Two-electron density-matrix bounds for 1,2-dioxetanedione (C₂O₄), (12e, 12o)

The model geometry is planar C2v, with these bond lengths in Å: C1–O1, C2–O4 1.17; C1–O2, C2–O3 1.39; C1–C2 1.55; O2–O3 1.42. Angle: O1–C1–C2 142°. H is the Coulomb Hamiltonian of 12 electrons in the 12 natural orbitals of a ¹A₁ CASSCF/cc-pVDZ solution, with 16 inner orbitals (7 a₁, 1 a₂, 1 b₁, 7 b₂) kept full. This finite model is defined by its integrals in double precision, and its lower bounds say nothing about the continuum.

Orbitals (C2v labels; main atomic weights):
1 (a₁): σ(C–O, C–C); O2/O3 2p 37%, C 2p 31%, C 2s 30%
2 (b₂): mixed; O2/O3 2p 62%, C 2p 19%
3 (a₁): σ(C1–C2); C 2p 50%, O2/O3 2p 31%
4 (a₁): σ(O2–O3); O2/O3 2p 96%
5 (b₁): π(C–O, C–C); O1/O4 2p 58%, C 2p 40%
6 (a₂): π(C1–O1, C2–O4); O1/O4 2p 72%, C 2p 26%
7 (b₁): π*(C1–O1, C2–O4); C 2p 53%, O1/O4 2p 41%
8 (b₂): σ*(O2–O3); O2/O3 2p 87%, O2/O3 2s 9%
9 (a₂): π*(C–O, C–C); C 2p 66%, O1/O4 2p 27%
10 (b₂): σ*(C–O, C–C); C 2s 55%, C 2p 18%
11 (a₁): σ*(C1–O2, C2–O3); C 2p 41%, O2/O3 2p 20%, non-valence 13%
12 (b₂): σ*(C–O, C–C); C 2p 68%, O2/O3 2p 9%

The determinant Φ with occupations |222222000000⟩ lies at −375.0786 hartree. E is H's lowest singlet eigenvalue, in millihartree (mEh) from there, and −E will be called the correlation energy. How closely does each positivity condition bound E, and what does it forbid?

Energy bounds are rounded outwards (lower ones down, upper ones up). The gaps and percentages that follow come from the printed numbers, and are rounded down where marked ≥.

⟨H⟩ is linear in the one- and two-electron density matrices (the moments), so its minimum under conditions that every state obeys is a lower bound, here certified in interval arithmetic. The minimizing moments are called the optimum. With annihilators a, occupations n = a†a and their total N, ⟨B†B⟩ ≥ 0 for any linear combination B of monomials aa (D), a†a† (Q) or a†a (G). For aaa (T1) or a†aa (T2), the three-electron terms cancel in ⟨B†B + BB†⟩ ≥ 0. The moments are spin-invariant, and obey the sum rules ⟨X(N − 12)⟩ = ⟨XS_z⟩ = 0 for X = 1 or a†a. So the 12 electrons form 21 singlet and 45 triplet pairs, as do the 12 holes. The 1,446 distinct moments fill blocks of these sizes.
operators | A₁ | A₂ | B₁ | B₂
D, Q, spin 0 | 26 | 16 | 16 | 20
D, Q, spin 1 | 14 | 16 | 16 | 20
G, spin 0 | 40 | 32 | 32 | 40
G, spin 1 | 40 | 32 | 32 | 40
T1, spin 1/2 | 148 | 138 | 138 | 148
T1, spin 3/2 | 52 | 58 | 58 | 52
T2, spin 1/2 | 448 | 416 | 416 | 448
T2, spin 3/2 | 200 | 196 | 196 | 200

H couples Φ by V = 173 mEh to a function with occupations |222211101000⟩ that lies Δ = 1508 above it, so those two alone reach about Δ/2 − √(V² + Δ²/4) = −20. Full CI (57,008 ¹A₁ functions) gives a state Ψ with the leading weights |222222000000⟩ 0.874, |222211101000⟩ 0.027, |222022020000⟩ 0.022, |222220200000⟩ 0.014, |222202200000⟩ 0.0093, |222220002000⟩ 0.0046 and occupations 1.984, 1.975, 1.970, 1.939, 1.939, 1.929, 0.082, 0.061, 0.051, 0.031, 0.023, 0.017. Ψ proves E ≤ −195.471 and is numerically exact, so a lower bound's gap to that is its own slack. Among cheaper upper bounds, CISD (195 functions) gives −178.0, CISDT (1,515 functions) gives −179.0 and CISDTQ (7,182 functions) gives −194.71.

In the ladder, Pauli caps each spin orbital at one electron. An eigenvalue is the least value of a condition's mean square over B with coefficients of norm 1, and the last column has those below −10⁻⁵ of the next two conditions, at each optimum.
conditions | E ≥ | gap | gap over −E | seconds | eigenvalues
D | −8772 | 8576.529 | 4388% | 0.9 | Q −4.8, G −29
D+Pauli | −8050 | 7854.529 | 4018% | 0.9 | Q −1.0, G −9.8
DQ | −4338 | 4142.529 | 2119% | 1.1 | G −5.0, T1 −0.50
DG | −225.3 | 29.829 | 15% | 1.2 | Q −0.043, T1 −0.041
DQG | −218.3 | 22.829 | 12% | 1.4 | T1 −0.0088, T2 −0.017
DQG+T1 | −204.67 | 9.199 | 4.7% | 4.1 | T2 −0.0061
DQG+T2 | −196.261 | 0.790 | 0.40% | 39 | –
DQG+T1+T2 | −196.261 | 0.790 | 0.40% | 43 | –

D alone lets orbital 2 [mixed] hold 5.70 electrons, and Pauli closes 8.4% of the D gap.

The D+Pauli optimum violates Q, for example on orbital 6 [π(C1–O1, C2–O4)]. For B = a†₆↑a†₆↓, B†B = (1−n₆↑)(1−n₆↓) = 1 − n₆↑ − n₆↓ + n₆↑n₆↓ has the mean 0.020 in Ψ, but −0.926 in that optimum. In all, Q closes 47% of the D+Pauli gap. Imposing this inequality alone gives E ≥ −7932, or 3.2% of the gain from Q.

The DQ optimum violates G, for example on orbitals 2 [mixed] and 6 [π(C1–O1, C2–O4)]. For B = a†₂↑a₆↑, B†B = (1−n₂↑)n₆↑ = n₆↑ − n₂↑n₆↑ has the mean 0.012 in Ψ, but −1.729 in that optimum. In all, G closes 99.4% of the DQ gap. Imposing this inequality alone gives E ≥ −4332, or 0.1% of the gain from G. All of G on these 2 orbitals gives E ≥ −4332, or 0.1% of that gain.

The DG optimum violates Q, for example on orbitals 2 [mixed], 4 [σ(O2–O3)] and 8 [σ*(O2–O3)]. Take B₁ = a†₈↑a†₈↓, B₂ = a†₄↑a†₄↓ and B₃ = a†₂↑a†₂↓.
rounded mean of | Ψ | DG
B₁†B₁ = (1−n₈↑)(1−n₈↓) = 1 − n₈↑ − n₈↓ + n₈↑n₈↓ | 0.964 | 0.962
B₂†B₂ = (1−n₄↑)(1−n₄↓) = 1 − n₄↑ − n₄↓ + n₄↑n₄↓ | 0.025 | 0.026
B₃†B₃ = (1−n₂↑)(1−n₂↓) = 1 − n₂↑ − n₂↓ + n₂↑n₂↓ | 0.005 | 0.006
B₁†B₂ = a₈↓a₈↑a†₄↑a†₄↓ = a†₄↑a†₄↓a₈↓a₈↑ | −0.154 | −0.159
B₁†B₃ = a₈↓a₈↑a†₂↑a†₂↓ = a†₂↑a†₂↓a₈↓a₈↑ | −0.011 | −0.044
B₂†B₃ = a₄↓a₄↑a†₂↑a†₂↓ = a†₂↑a†₂↓a₄↓a₄↑ | 0.002 | −0.007
For B = B₁ + 4B₂ + 3B₃, the last column gives ⟨B†B⟩ = 0.962 + 16×0.026 + 9×0.006 − 8×0.159 − 6×0.044 − 24×0.007 = −0.272, against 0.159 in Ψ. In all, Q closes 23% of the DG gap. Imposing this 3×3 block alone gives E ≥ −225.0, or 4.3% of the gain from Q. All of Q on these 3 orbitals gives E ≥ −225.0, or 4.3% of that gain.

The DQG optimum violates T1, for example on orbitals 5 [π(C–O, C–C)], 6 [π(C1–O1, C2–O4)] and 9 [π*(C–O, C–C)]. For B = a₉↑a₆↑a₅↑ (braces are anticommutators), {B†, B} = n₅↑n₆↑n₉↑ + (1−n₅↑)(1−n₆↑)(1−n₉↑) = 1 − n₅↑ − n₆↑ − n₉↑ + n₅↑n₆↑ + n₅↑n₉↑ + n₆↑n₉↑ has the mean 0.0004 in Ψ, but −0.0015 in that optimum. In all, T1 closes 60% of the DQG gap. Imposing this inequality alone gains next to nothing. All of T1 on these 3 orbitals gains next to nothing.

The DQG optimum violates T2, for example on orbitals 2 [mixed], 4 [σ(O2–O3)], 8 [σ*(O2–O3)] and 11 [σ*(C1–O2, C2–O3)]. Take B₁ = a†₈↓a₈↑a₂↓ and B₂ = a†₁₁↑a₈↑a₄↑.
rounded mean of | Ψ | DQG
{B₁†, B₁} = n₂↓n₈↑(1−n₈↓) + (1−n₂↓)(1−n₈↑)n₈↓ = n₈↓ + n₂↓n₈↑ − n₂↓n₈↓ − n₈↑n₈↓ | 0.0047 | 0.0054
{B₂†, B₂} = n₄↑n₈↑(1−n₁₁↑) + (1−n₄↑)(1−n₈↑)n₁₁↑ | 0.0013 | −0.0002
{B₁†, B₂} = −[n₈↑ + (1−n₈↑)]a†₂↓a†₁₁↑a₈↓a₄↑ = −a†₂↓a†₁₁↑a₈↓a₄↑ | 0.0004 | 0.0038
The last column's −0.0002 for B₂ is already impossible, and the cross term makes it worse. For B = B₁ − 2B₂, ⟨B†B + BB†⟩ = 0.0054 − 4×0.0002 − 4×0.0038 = −0.0106, against 0.0083 in Ψ. In all, T2 closes 97% of the DQG gap. Imposing this 2×2 block alone gives E ≥ −218.1, or 0.9% of the gain from T2. All of T2 on these 4 orbitals gives E ≥ −217.4, or 4.1% of that gain.

T2 closes 91% of the DQG+T1 gap. Its eigenvalue −0.0061 at that optimum belongs to B = 0.34 a†₉↓a₇↓a₇↑ + 0.29 a†₆↑a₇↑a₅↑ + 0.27 a†₆↓a₇↑a₅↓ − 0.22 n₆↑a₉↑ + 0.20 a†₇↓a₉↓a₇↑ + …

The optima's moments, here and above, are uncertified. In this selection, n with no arrow counts both spins, and S is an orbital's spin.
rounded mean of | Ψ | DQG+T1+T2 | DQG+T1 | DQG | DQ
n₁ | 1.984 | 1.984 | 1.984 | 1.978 | 1.000
n₂ | 1.975 | 1.974 | 1.970 | 1.968 | 1.000
n₃ | 1.970 | 1.969 | 1.963 | 1.964 | 1.000
n₄ | 1.939 | 1.938 | 1.935 | 1.933 | 1.000
n₅ | 1.939 | 1.939 | 1.937 | 1.935 | 1.000
n₆ | 1.929 | 1.928 | 1.925 | 1.918 | 1.000
n₇ | 0.082 | 0.083 | 0.091 | 0.096 | 1.000
n₈ | 0.061 | 0.062 | 0.067 | 0.067 | 1.000
n₉ | 0.051 | 0.051 | 0.052 | 0.055 | 1.000
n₁₀ | 0.031 | 0.031 | 0.032 | 0.035 | 1.000
n₁₁ | 0.023 | 0.024 | 0.026 | 0.029 | 1.000
n₁₂ | 0.017 | 0.017 | 0.019 | 0.022 | 1.000
a†₈↑a†₈↓a₄↓a₄↑ | −0.154 | −0.154 | −0.158 | −0.159 | 0.000
a†₇↑a†₇↓a₆↓a₆↑ | −0.119 | −0.119 | −0.122 | −0.131 | 0.000
a†₇↑a†₇↓a₅↓a₅↑ | −0.098 | −0.098 | −0.098 | −0.096 | 0.000
S₇·S₉ | −0.022 | −0.021 | −0.019 | −0.021 | 0.000
S₅·S₆ | −0.021 | −0.021 | −0.020 | −0.021 | 0.000

So −196.261 ≤ E ≤ −195.471. CISD provably holds at least 178.0/218.3 ≥ 81.5% of the correlation energy by DQG, and 178.0/196.261 ≥ 90.6% by DQG+T1+T2.